A ladder of bounds on the lowest ¹A′, ³A′ and ³A″ levels of BeH₂⁴⁺ (isosceles triangle with apex angle 30°, R = 1.25 bohr)

Two electrons move in the continuum around fixed nuclei: Be and H(2) are each a distance R from H(1), at an angle of 30°, where R = 1.25. In atomic units Ĥ = h₁ + h₂ + 1/r₁₂, with h = −∇²/2 − 4/r_Be − 1/r_H(1) − 1/r_H(2). Energies omit the nuclear repulsion, 4/0.647 + 1/1.25 + 4/1.25 ≈ 10.182. The point group is Cs, with Be at (0.26, 0, 0), H(1) at (−0.89, −0.50, 0) and H(2) at (−0.15, 0.50, 0). In each of the sectors ¹A′ (totally symmetric), ³A′ and ³A″ (transforming like z), the levels are E₀ ≤ E₁ ≤ …, with each multiplet counted once. Enclose E₀.

Bounds are rounded outwards (lower ones and ρ down, upper ones up). Percentage gaps come from the printed numbers.

The simplest bound unites the centres. With the hydrogen-like g_A = −∇²/2 − 6/r_A, h = (2/3)g_Be + (1/6)g_H(1) + (1/6)g_H(2), so dropping the repulsion and filling each g's shells gives at least −36 for singlets (1s²) and −22.5 for triplets (1s 2s). The states of h below −1.46 are counted by the eigenvalues above 1 of its Birman–Schwinger kernel. Expanding that in 1518 Sturmians, with a bound on the rest, shows that eigenvalue number 15 is at most 0.914, so there are only 14: 10×a′ + 4×a″. Gaussian orbitals |i⟩ approximate those, and 10×a′ + 4×a″ more allow for correlation. Bounds on their residuals prove h ≥ Σ eᵢ|i⟩⟨i| − 1.46(1 − P), where P projects on all 28. These are the main ones used below, with their radius about the centre of charge, their mean inverse distance from each kind of centre (which shows where they sit) and their e:

orbital | √⟨r²⟩ | ⟨1/r_Be⟩ | ⟨1/r_H(1)⟩ | ⟨1/r_H(2)⟩ | e
1a′ | 0.485 | 4.00 | 0.81 | 1.61 | −10.370
2a′ | 1.01 | 1.31 | 1.17 | 1.48 | −4.360
3a′ | 1.09 | 1.17 | 1.03 | 1.25 | −3.957
1a″ | 1.14 | 1.17 | 0.72 | 1.00 | −3.608
4a′ | 1.5 | 1.14 | 0.55 | 0.80 | −3.257
5a′ | 1.7 | 0.77 | 0.96 | 0.72 | −2.218
2a″ | 2.0 | 0.63 | 0.66 | 0.60 | −1.965
3a″ | 2.0 | 0.61 | 0.52 | 0.63 | −1.886
4a″ | 2.6 | 0.56 | 0.42 | 0.52 | −1.729

¹A′ has 20·21/2 (a′⊗a′) + 8·9/2 (a″⊗a″) = 246 configurations. ³A′ has 20·19/2 (a′⊗a′) + 8·7/2 (a″⊗a″) = 218 configurations. ³A″ has 20·8 (a′⊗a″) = 160 configurations. Without repulsion a configuration has its bare energy, the sum of its e. A state with an electron outside P is only known to lie above −10.370 − 1.46 = −11.830, a ceiling on every bound from these orbitals. Bazley's projection restores part of the repulsion: by Cauchy–Schwarz, 1/r₁₂ is at least the operator that is (Q r₁₂ Q)⁻¹ on a set Q of configurations and 0 elsewhere, so that replacement lowers every level.

Alone in Q, a configuration is lifted by 1/⟨r₁₂⟩, which is less than its true ⟨1/r₁₂⟩, while the others stay at their bare energies. The lowest few are:

sector | configuration | bare | ⟨r₁₂⟩ | bare + 1/⟨r₁₂⟩ | ⟨1/r₁₂⟩
¹A′ | (1a′)² | −10.370 − 10.370 = −20.740 | 0.5423 | −18.90 | 2.51
¹A′ | 1a′ 2a′ | −10.370 − 4.360 = −14.730 | 1.053 | −13.78 | 1.32
¹A′ | 1a′ 3a′ | −10.370 − 3.957 = −14.327 | 1.060 | −13.38 | 1.24
¹A′ | 1a′ 4a′ | −10.370 − 3.257 = −13.627 | 1.290 | −12.85 | 1.09
³A′ | 1a′ 2a′ | −10.370 − 4.360 = −14.730 | 1.143 | −13.86 | 1.03
³A′ | 1a′ 3a′ | −10.370 − 3.957 = −14.327 | 1.148 | −13.46 | 1.03
³A′ | 1a′ 4a′ | −10.370 − 3.257 = −13.627 | 1.329 | −12.87 | 0.893
³A′ | 1a′ 5a′ | −10.370 − 2.218 = −12.588 | 1.732 | −12.01 | 0.709
³A″ | 1a′ 1a″ | −10.370 − 3.608 = −13.978 | 1.157 | −13.11 | 1.03
³A″ | 1a′ 2a″ | −10.370 − 1.965 = −12.335 | 1.925 | −11.82 | 0.619
³A″ | 1a′ 3a″ | −10.370 − 1.886 = −12.256 | 1.924 | −11.74 | 0.609
³A″ | 1a′ 4a″ | −10.370 − 1.729 = −12.099 | 2.400 | −11.68 | 0.529

With Q made of all configurations of the lowest orbitals (24 s in all), each sector's first two levels are bounded as follows:

orbitals | size of Q in ¹A′ | E₀ ≥ | E₁ ≥ | size of Q in ³A′ | E₀ ≥ | E₁ ≥ | size of Q in ³A″ | E₀ ≥ | E₁ ≥
1 | 1 | −18.897 | −14.730 | 0 | −14.730 | −14.327 | 0 | −13.978 | −12.335
2 | 3 | −18.861 | −14.327 | 1 | −14.327 | −13.855 | 0 | −13.978 | −12.335
3 | 6 | −18.857 | −13.756 | 3 | −13.858 | −13.627 | 0 | −13.978 | −12.335
4 | 7 | −18.853 | −13.755 | 3 | −13.858 | −13.627 | 3 | −13.112 | −12.335
6 | 16 | −18.812 | −13.737 | 10 | −13.841 | −13.435 | 5 | −13.106 | −12.335
9 | 31 | −18.804 | −13.712 | 22 | −13.824 | −13.430 | 14 | −13.100 | −12.256
14 | 65 | −18.793 | −13.709 | 51 | −13.822 | −13.408 | 40 | −13.075 | ceiling
21 | 141 | −18.734 | −13.659 | 120 | −13.791 | −13.375 | 90 | −13.045 | ceiling
28 | 246 | −18.523 | −13.590 | 218 | −13.760 | −13.341 | 160 | −13.011 | ceiling

For a normalized ψ of K symmetrized correlated Gaussians, λ = ⟨Ĥ⟩ is an upper bound and r = (Ĥ − λ)ψ is the residual. If λ < ρ ≤ E₁, then (Ĥ − E₀)(Ĥ − ρ) ≥ 0, which gives Temple's E₀ ≥ λ − ‖r‖²/(ρ − λ). Even with half its kinetic energy, h is certified to stay above −19. So with T the electrons' kinetic energy and any s > 0, Ĥ + c ≥ (T + s)/2 for c = 38 + s/2. Dividing the product by Ĥ + c discounts the residual's short wavelengths, and gives the weighted bound E₀ ≥ λ − μ(ρ + c)/(ρ − λ) for a certified μ ≥ 2⟨r|(T + s)⁻¹|r⟩. Both norms are rounded up far enough to cover the rounding of λ.

¹A′ has ρ = −13.59, s = 10 and c = 43:

K | λ | ‖r‖² | μ | Temple's bound | weighted bound | seconds
4 | −18.272 | 74.6 | 0.202 | −34.3 | −19.541 | 0.2
8 | −18.350 | 41.1 | 0.0479 | −26.99 | −18.646 | 0.4
16 | −18.3663 | 18.9 | 0.00994 | −22.33 | −18.4276 | 0.8
32 | −18.37107 | 11.5 | 0.00129 | −20.78 | −18.37901 | 1.8
64 | −18.371551 | 3.59 | 0.000148 | −19.123 | −18.372462 | 5.1
128 | −18.3716009 | 1.53 | 1.38×10⁻⁵ | −18.692 | −18.3716858 | 16
256 | −18.3716049 | 0.991 | 2.48×10⁻⁶ | −18.579 | −18.3716202 | 57

In the last row ρ − λ = 4.7816049, so the weighted bound subtracts 2.48×10⁻⁶·29.41/4.7816049 ≤ 0.0000153.

³A′ has ρ = −13.341, s = 10 and c = 43:

K | λ | ‖r‖² | μ | Temple's bound | weighted bound | seconds
4 | −13.504 | 55.9 | 0.256 | −356.5 | −60.086 | 0.2
8 | −13.656 | 37.0 | 0.142 | −131.2 | −27.027 | 0.4
16 | −13.721 | 28.6 | 0.0470 | −89.0 | −17.390 | 0.9
32 | −13.741 | 13.1 | 0.00957 | −46.5 | −14.451 | 2.1
64 | −13.7458 | 5.96 | 0.00130 | −28.5 | −13.8411 | 5.9
128 | −13.7462 | 2.54 | 0.000164 | −20.02 | −13.7583 | 16
256 | −13.74634 | 1.26 | 2.15×10⁻⁵ | −16.86 | −13.74792 | 55

In the last row ρ − λ = 0.40534, so the weighted bound subtracts 2.15×10⁻⁵·29.659/0.40534 ≤ 0.00158.

³A″ has ρ = −11.83, s = 10 and c = 43:

K | λ | ‖r‖² | μ | Temple's bound | weighted bound | seconds
4 | −12.903 | 50.9 | 0.171 | −60.4 | −17.871 | 0.3
8 | −12.973 | 31.1 | 0.0389 | −40.2 | −14.034 | 0.8
16 | −12.991 | 17.3 | 0.00913 | −27.9 | −13.237 | 1.6
32 | −12.9957 | 5.57 | 0.00162 | −17.78 | −13.0391 | 3.8
64 | −12.99637 | 3.65 | 0.000310 | −16.13 | −13.00466 | 9.2
128 | −12.99647 | 1.50 | 6.96×10⁻⁵ | −14.29 | −12.99833 | 21
256 | −12.996494 | 1.45 | 2.26×10⁻⁵ | −14.24 | −12.997098 | 90

In the last row ρ − λ = 1.166494, so the weighted bound subtracts 2.26×10⁻⁵·31.17/1.166494 ≤ 0.000604.

Here are the lower bounds together. In brackets is each one's gap to the best upper bound, relative to the ionization energy (the ion's ground energy, from a separate trial function, less this level's upper bound: −10.366 + 18.371 = 8.005 for ¹A′, −10.366 + 13.746 = 3.380 for ³A′, −10.366 + 12.996 = 2.630 for ³A″).

method | ¹A′ | ³A′ | ³A″
united centres | −36 (220%) | −22.5 (259%) | −22.5 (361%)
bare | −20.740 (30%) | −14.730 (29%) | −13.978 (37%)
Bazley, one configuration | −18.897 (6.6%) | −14.327 (17%) | −13.114 (4.5%)
Bazley, 28 orbitals | −18.523 (1.9%) | −13.760 (0.40%) | −13.011 (0.55%)
Temple | −18.579 (2.6%) | −16.86 (92%) | −14.24 (47%)
weighted | −18.3716202 (0.00019%) | −13.74792 (0.047%) | −12.997098 (0.023%)
E₀ ∈ | [−18.3716202, −18.3716049] | [−13.74792, −13.74634] | [−12.997098, −12.996494]

³A′ − ¹A′ is in [4.6236849, 4.6252802], and the first row whose bound on ³A′ proves that order is "bare". ³A″ − ¹A′ is in [5.3745069, 5.3751262], and the first row whose bound on ³A″ proves that order is "bare". Adding at least 10.181 for the centres puts ¹A′ above −8.191, at least 5.406 above separated ground-state Be²⁺ + H⁺ + H⁺ (at most −(4 − 5/16)² ≤ −13.597, by a screened 1s² trial function). Adding at least 10.181 for the centres puts ³A′ above −3.567, at least 4.933 above separated ground-state Be³⁺ + H + H⁺ (−8 − 1/2 = −8.5). The lowest triplet is ³A′, as the same methods give ³A″ ≥ −12.997098. The last trial functions have these means, which are not bounds (Σ runs over the electrons, and equivalent centres are averaged):

state | kinetic energy | r₁₂ | 1/r₁₂ | Σ1/r_Be | Σ1/r_H(1) | Σ1/r_H(2)
¹A′ | 13.878 | 0.608 | 2.213 | 7.401 | 1.633 | 3.225
³A′ | 10.794 | 1.27 | 0.926 | 5.133 | 2.085 | 2.850
³A″ | 10.047 | 1.30 | 0.919 | 4.982 | 1.509 | 2.526